A lower bound worked in full for NaBr, (4e, 4o)

The bond length is set to 2.50 Å. H is the Coulomb Hamiltonian of 4 electrons in the 4 natural orbitals of a ¹A₁ CASSCF/cc-pVDZ solution, with 21 inner orbitals (12 a₁, 1 a₂, 4 b₁, 4 b₂) kept full.

Orbitals (C2v labels; outer means beyond the valence shells):
1 (b₁), 2 (b₂): Br 4pπ
3 (b₁), 4 (b₂): outer π

With E_pq = Σ_σ a†_pσ a_qσ, and leaving out the constant energy of the nuclei and inner orbitals, H = Σ h_pq E_pq + ½ Σ (pq|rs)(E_pq E_rs − δ_qr E_ps). The integrals below, rounded to whole millihartrees (mEh), define this finite model, whose lower bounds say nothing about the continuum. Those not related to them by permutation symmetry are zero.
h₁₁ = −1517, h₂₂ = −1517, h₃₃ = −782, h₄₄ = −782, h₁₃ = 179, h₂₄ = −179
(11|11) = 437, (22|22) = 437, (33|33) = 374, (44|44) = 374, (11|22) = 388, (11|33) = 386, (11|44) = 352, (22|33) = 352, (22|44) = 386, (33|44) = 339
(12|12) = 24, (13|13) = 70, (14|14) = 9, (23|23) = 9, (24|24) = 70, (34|34) = 18
(11|13) = −67, (11|24) = 58, (12|14) = 4, (12|23) = −4, (12|34) = −17, (13|22) = −58, (13|24) = −51, (13|33) = −63, (13|44) = −55, (14|23) = −9, (14|34) = −4, (22|24) = 67, (23|34) = 4, (24|33) = 55, (24|44) = 63

Enclose its lowest singlet energy E by a trial state and a certificate short enough to check.

Energy bounds are rounded outwards (lower ones down, upper ones up), and floors on eigenvalues and the certificate's constant are rounded down. Gaps come from the printed energies.

The determinant Φ with occupations |2200⟩ has E₀ = 2h₁₁ + 2h₂₂ + (11|11) + (22|22) + 4(11|22) − 2(12|12) = −3690. These orthogonal functions have its spin:
E₃₁E₄₂Φ, with squared norm 4 and coupling to Φ 4(13|24) − 2(14|23) = −186
E₃₁²Φ/2, with coupling to Φ (13|13) = 70, lies −2h₁₁ + 2h₃₃ − (11|11) + (33|33) − 4(11|22) + 4(22|33) + 2(12|12) − 2(23|23) = 1293 above it
E₄₂²Φ/2, with coupling to Φ (24|24) = 70
On Φ and these, H − E₀ has the lower triangle [0; −186, 5620; 70, −170, 1293; 70, −170, 0, 1293]. The coefficients 1, 0.03, −0.05, −0.05 give E ≤ −3690 − 12.617/1.0086 ≤ −3702.50. Full CI, which is numerically exact, gives E ≤ −3702.933, so the correlation energy E₀ − E is 12.933 mEh.

On 4 electrons, H is a sum over pairs of K = (h + h′)/3 + v, where h and h′ act on the pair's two electrons and v is their repulsion. A singlet has on average 3 singlet and 3 triplet pairs. Each costs at least K's lowest eigenvalue for its spin (the D condition). The normalized pair 11 has 2×(−1517)/3 + 437 = −574.3, and 12 has (−1517 − 1517)/3 + 388 ± 24. Here are K's blocks, as rounded lower triangles, each with a floor on its eigenvalues that was proved by exact elimination.
Singlet 11, 13, 22, 24, 33, 44: [−574.3; −10.4, −310.3; 24.0, −5.7, −574.3; 5.7, −26.0, 10.4, −310.3; 70.0, −4.7, 9.0, 5.7, −147.3; 9.0, −5.7, 70.0, 4.7, 18.0, −147.3] ≥ −606.9
Singlet 12, 14, 23, 34: [−599.3; 2.3, −405.3; −2.3, −68.0, −405.3; −60.0, 0.7, −0.7, −164.3] ≥ −607.6
Triplet 12, 14, 23, 34: [−647.3; −5.7, −423.3; −5.7, 34.0, −423.3; −42.0, 8.7, 8.7, −200.3] ≥ −651.5
Triplet 13, 24: [−450.3; −8.0, −450.3] ≥ −458.4
So E ≥ −3×607.6 − 3×651.5 = −3777.3, a gap of 575% of the correlation energy.

Holes give the Q condition. The full shell has the Fock elements F₁₁ = −1517 + 437 + 2×388 − 24 + 2×386 − 70 + 2×352 − 9 = 1069, F₂₂ = −1517 + 437 + 2×388 − 24 + 2×352 − 9 + 2×386 − 70 = 1069, F₃₃ = −782 + 374 + 2×386 − 70 + 2×352 − 9 + 2×339 − 18 = 1649, F₄₄ = −782 + 374 + 2×352 − 9 + 2×386 − 70 + 2×339 − 18 = 1649, F₁₃ = −169 and F₂₄ = 169, and the energy tr(h + F) = 838. Its 4 holes have −F for h and the same repulsion, and form 3 singlet and 3 triplet pairs.
Singlet 11, 13, 22, 24, 33, 44: [−275.7; −15.1, −450.0; 24.0, −5.7, −275.7; 5.7, −26.0, 15.1, −450.0; 70.0, −9.4, 9.0, 5.7, −725.3; 9.0, −5.7, 70.0, 9.4, 18.0, −725.3] ≥ −751.6
Singlet 12, 14, 23, 34: [−300.7; 5.7, −545.0; −5.7, −68.0, −545.0; −60.0, −2.7, 2.7, −742.3] ≥ −750.4
Triplet 12, 14, 23, 34: [−348.7; −2.3, −563.0; −2.3, 34.0, −563.0; −42.0, 5.3, 5.3, −778.3] ≥ −782.7
Triplet 13, 24: [−590.0; −8.0, −590.0] ≥ −598.0
So E ≥ 838 − 3×751.6 − 3×782.7 = −3764.9, a gap of 479%.

Subtracting squares first does better. Let γ_pq = ⟨E_pq⟩ and Γ_pq,rs = Σ_στ ⟨a†_pσ a†_qτ a_sτ a_rσ⟩ = Γ_qp,sr = Γ_rs,pq in a real state, so that ⟨H⟩ = Σ h_pq γ_pq + ½ Σ (pr|qs) Γ_pq,rs. ‖B‖² is ⟨B†B⟩ summed over any spin components, P†_pq = a†_p↑a†_q↓ + a†_q↑a†_p↓ (one term if p = q), and σ_pq = a†_p σ a_q with Pauli's matrices.
s₁ = ‖P†₁₁ + 0.44P†₂₂ + 0.06P†₃₃ + 0.04P†₄₄‖² = 1.1988 − γ₁₁ − 0.1936γ₂₂ − 0.0036γ₃₃ − 0.0016γ₄₄ + 0.5Γ₁₁,₁₁ + 0.0968Γ₂₂,₂₂ + 0.0018Γ₃₃,₃₃ + 0.0008Γ₄₄,₄₄ + 0.44Γ₁₁,₂₂ + 0.06Γ₁₁,₃₃ + 0.04Γ₁₁,₄₄ + 0.0264Γ₂₂,₃₃ + 0.0176Γ₂₂,₄₄ + 0.0024Γ₃₃,₄₄
s₂ = ‖E₁₃ − 0.76E₂₄ + 0.1E₃₁ − 0.1E₄₂‖² = 0.01γ₁₁ + 0.01γ₂₂ + γ₃₃ + 0.5776γ₄₄ + 1.01Γ₁₃,₃₁ + 0.5876Γ₂₄,₄₂ + 0.2Γ₁₁,₃₃ − 0.352Γ₁₂,₃₄ − 1.54Γ₁₄,₃₂ + 0.152Γ₂₂,₄₄
s₃ = ‖E₁₂ − 0.64E₃₄ + 0.03E₂₃‖² = γ₂₂ + 0.0009γ₃₃ + 0.4096γ₄₄ + Γ₁₂,₂₁ + 0.0009Γ₂₃,₃₂ + 0.4096Γ₃₄,₄₃ + 0.06Γ₁₃,₂₂ − 1.28Γ₁₄,₂₃ − 0.0384Γ₂₄,₃₃
s₄ = ‖P†₁₁ − 0.79P†₁₃‖² = 2.2482 − 1.6241γ₁₁ − 0.6241γ₃₃ + 1.58γ₁₃ + 0.5Γ₁₁,₁₁ + 0.6241Γ₁₃,₁₃ + 0.6241Γ₁₃,₃₁ − 1.58Γ₁₁,₁₃
s₅ = ‖P†₂₂ − 0.44P†₁₁ + 0.06P†₄₄ − 0.01P†₃₃‖² = 1.1973 − 0.1936γ₁₁ − γ₂₂ − 0.0001γ₃₃ − 0.0036γ₄₄ + 0.0968Γ₁₁,₁₁ + 0.5Γ₂₂,₂₂ + 0.00005Γ₃₃,₃₃ + 0.0018Γ₄₄,₄₄ − 0.44Γ₁₁,₂₂ + 0.0044Γ₁₁,₃₃ − 0.0264Γ₁₁,₄₄ − 0.01Γ₂₂,₃₃ + 0.06Γ₂₂,₄₄ − 0.0006Γ₃₃,₄₄
s₆ = ‖E₂₁ − 0.69E₄₃ − 0.2E₂₃‖² = γ₁₁ + 0.5161γ₃₃ − 0.4γ₁₃ + Γ₁₂,₂₁ + 0.04Γ₂₃,₃₂ + 0.4761Γ₃₄,₄₃ − 0.4Γ₁₂,₂₃ − 1.38Γ₁₄,₂₃ + 0.276Γ₂₃,₃₄
s₇ = ‖σ₂₄ − 0.65σ₂₂ − 0.07σ₄₂‖² = 1.2822γ₂₂ + 3γ₄₄ − 3.9γ₂₄ − 1.2675Γ₂₂,₂₂ − 2.0098Γ₂₄,₂₄ − 1.0049Γ₂₄,₄₂ + 3.627Γ₂₂,₂₄ + 0.42Γ₂₂,₄₄
s₈ = ‖E₂₃ − 0.11E₃₄ − 0.1E₁₂‖² = 0.01γ₂₂ + γ₃₃ + 0.0121γ₄₄ + 0.01Γ₁₂,₂₁ + Γ₂₃,₃₂ + 0.0121Γ₃₄,₄₃ − 0.2Γ₁₃,₂₂ + 0.022Γ₁₄,₂₃ − 0.22Γ₂₄,₃₃
s₉ = ‖E₂₄ + 0.77E₁₃ + 0.02E₄₂ − 0.01E₃₁‖² = 0.0001γ₁₁ + 0.0004γ₂₂ + 0.5929γ₃₃ + γ₄₄ + 0.593Γ₁₃,₃₁ + 1.0004Γ₂₄,₄₂ − 0.0154Γ₁₁,₃₃ + 0.0108Γ₁₂,₃₄ + 1.5396Γ₁₄,₃₂ + 0.04Γ₂₂,₄₄

In ⟨H⟩ − 139s₁ − 224s₂ − 70.1s₃ − 7.8s₄ − 86s₅ − 33s₆ − 7.1s₇ − 62.9s₈ − 52s₉, these coefficients change:
constant: −1.1988×139 − 2.2482×7.8 − 1.1973×86 ≥ −287.14
γ₁₁: −1517 + 139 − 0.01×224 + 1.6241×7.8 + 0.1936×86 − 33 − 0.0001×52 ≈ −1383.93
γ₂₂: −1517 + 0.1936×139 − 0.01×224 − 70.1 + 86 − 1.2822×7.1 − 0.01×62.9 − 0.0004×52 ≈ −1486.18
γ₃₃: −782 + 0.0036×139 − 224 − 0.0009×70.1 + 0.6241×7.8 + 0.0001×86 − 0.5161×33 − 62.9 − 0.5929×52 ≈ −1111.45
γ₄₄: −782 + 0.0016×139 − 0.5776×224 − 0.4096×70.1 + 0.0036×86 − 3×7.1 − 0.0121×62.9 − 52 ≈ −1013.62
γ₁₃: 358 − 1.58×7.8 + 0.4×33 ≈ 358.88
γ₂₄: −358 + 3.9×7.1 = −330.31
Γ₁₁,₁₁: 218.5 − 0.5×139 − 0.5×7.8 − 0.0968×86 ≈ 136.78
Γ₁₂,₂₁: 24 − 70.1 − 33 − 0.01×62.9 ≈ −79.73
Γ₁₃,₁₃: 386 − 0.6241×7.8 ≈ 381.13
Γ₁₃,₃₁: 70 − 1.01×224 − 0.6241×7.8 − 0.593×52 ≈ −191.94
Γ₂₂,₂₂: 218.5 − 0.0968×139 − 0.5×86 + 1.2675×7.1 ≈ 171.04
Γ₂₃,₃₂: 9 − 0.0009×70.1 − 0.04×33 − 62.9 ≈ −55.28
Γ₂₄,₂₄: 386 + 2.0098×7.1 ≈ 400.27
Γ₂₄,₄₂: 70 − 0.5876×224 + 1.0049×7.1 − 1.0004×52 ≈ −106.51
Γ₃₃,₃₃: 187 − 0.0018×139 − 0.00005×86 ≈ 186.75
Γ₃₄,₄₃: 18 − 0.4096×70.1 − 0.4761×33 − 0.0121×62.9 ≈ −27.19
Γ₄₄,₄₄: 187 − 0.0008×139 − 0.0018×86 ≈ 186.73
Γ₁₁,₁₃: −134 + 1.58×7.8 ≈ −121.68
Γ₁₁,₂₂: 24 − 0.44×139 + 0.44×86 = 0.68
Γ₁₁,₃₃: 70 − 0.06×139 − 0.2×224 − 0.0044×86 + 0.0154×52 ≈ 17.28
Γ₁₁,₄₄: 9 − 0.04×139 + 0.0264×86 ≈ 5.71
Γ₁₂,₂₃: −8 + 0.4×33 = 5.2
Γ₁₂,₃₄: −102 + 0.352×224 − 0.0108×52 ≈ −23.71
Γ₁₃,₂₂: −8 − 0.06×70.1 + 0.2×62.9 ≈ 0.37
Γ₁₄,₂₃: −34 + 1.28×70.1 + 1.38×33 − 0.022×62.9 ≈ 99.88
Γ₁₄,₃₂: −102 + 1.54×224 − 1.5396×52 ≈ 162.9
Γ₂₂,₂₄: 134 − 3.627×7.1 ≈ 108.25
Γ₂₂,₃₃: 9 − 0.0264×139 + 0.01×86 ≈ 6.19
Γ₂₂,₄₄: 70 − 0.0176×139 − 0.152×224 − 0.06×86 − 0.42×7.1 − 0.04×52 ≈ 23.28
Γ₂₃,₃₄: 8 − 0.276×33 ≈ −1.11
Γ₂₄,₃₃: 8 + 0.0384×70.1 + 0.22×62.9 ≈ 24.53
Γ₃₃,₄₄: 18 − 0.0024×139 + 0.0006×86 ≈ 17.72
Sharing each, unrounded, among its equal moments gives new integrals, and a new K.
Singlet 11, 13, 22, 24, 33, 44: [−649.07; −1.45, −642.60; 0.68, 0.26, −648.70; 5.66, −26.00, −1.31, −539.51; 17.28, −4.51, 6.19, 17.35, −367.47; 5.71, −5.66, 23.28, 11.24, 17.72, −302.28] ≥ −650.50
Singlet 12, 14, 23, 34: [−648.43; 6.95, −438.18; 4.41, 131.39, −569.16; −20.86, 0.81, −0.61, −396.54] ≥ −650.49
Triplet 12, 14, 23, 34: [−488.97; −1.05, −456.18; 0.79, −31.51, −458.59; −2.86, 8.81, −0.50, −342.17] ≥ −489.18
Triplet 13, 24: [−258.72; −8.00, −326.49] ≥ −327.43
So E ≥ −287.14 − 3×650.50 − 3×489.18 = −3706.18, a gap of 25%, and with the short trial state −3706.18 ≤ E ≤ −3702.50.

What each square buys, with the weights optimized afresh each time:
square | E ≥ with those up to it | E ≥ with all but it
s₁ | −3754.0 | −3754.6
s₂ | −3734.9 | −3731.5
s₃ | −3719.7 | −3729.7
s₄ | −3711.8 | −3707.2
s₅ | −3711.6 | −3711.8
s₆ | −3709.1 | −3709.9
s₇ | −3707.7 | −3708.7
s₈ | −3706.2 | −3707.5
s₉ | −3705.5 | −3706.2

A semidefinite program over all squares of aa, a†a† and a†a (DQG) certifies −3703.018 (a gap of 0.66%, in 0.08 s). Adding T1 and T2′, the sums of two squares of cubic operators whose three-electron terms cancel, gives −3702.944 (a gap of 0.085%, in 0.2 s).